Ground state of 3 logarithmic charges on the half-line x > −3 beside 2 fixed charges

3 classical unit charges move on the half-line x > −3, with the pair energy −ln|x − x′|. Each also has the energy U(x) = x − 5 ln|x + 3| − (1/2) ln|x|, from a uniform field, a charge 5 fixed at −3 and a charge 1/2 fixed at 0. Find the lowest energy E₀, and how many charges lie on each side of 0.

Bounds, including the cost of any other n, are rounded outwards (lower ones down, upper ones up). Gaps come from the printed bounds.

With the order fixed, and the number n of charges left of 0, every term is convex, so the energy lies above its tangent plane and a stationary point is that sector's minimum. Following Stieltjes, let y = Π(x − x_i). The force on x_i from the other mobile charges is y″/(2y′), and must equal U′ = 1 − 5/(x + 3) − (1/2)/x. So (x² + 3x)y″ + (−2x² + 5x + 3)y′ vanishes at all 3 zeros of y, and is a multiple of y. The leading power fixes the factor as −6x + λ, with λ still free.

Moving −6xy to the left leaves a tridiagonal eigenvalue problem for λ:
1 ↦ 6x
x ↦ 4x² + 5x + 3
x² ↦ 2x³ + 12x² + 12x
x³ ↦ 21x³ + 27x²
The leading minors of λ minus this matrix, by the three-term recursion, are
λ
λ² − 5λ − 18
λ³ − 17λ² − 6λ + 216
λ⁴ − 38λ³ + 297λ² + 612λ − 3564

The last has 4 real roots. Each gives a y with a different n, as isolating its zeros in interval arithmetic shows, so every sector is covered. Σx and E use the unrounded zeros.
λ | Σx | zeros | n | E, at least
−3.593 | 12.296 | 1.261, 3.735, 7.3 | 0 | −21.892831
3 | 9 | −0.674, 3, 6.674 | 1 | −21.4250
12.839 | 4.08 | −1.159, −0.278, 5.517 | 2 | −18.5052
25.754 | −2.377 | −1.505, −0.719, −0.153 | 3 | −12.3345
Each sector attains its E, so −21.892831 ≤ E₀ ≤ −21.892830, with n = 0. Any other n costs at least 0.46 more. For n = 0, y ≈ x³ − 12.30x² + 41.18x − 34.39.

Cluster bounds, for comparison. Averaging over all subsets of m charges, E is 6/(m(m − 1)) times the mean energy of a subset in the weaker field tU, with t = (m − 1)/2. The same equation gives a subset's minimum. The last column is the gap per pair, relative to the unit coupling.
m | t | best positions | minimum | factor | lower bound | gap
2 | 1/2 | 1.595, 6.574 | −7.56828 | 3 | −22.705 | 27%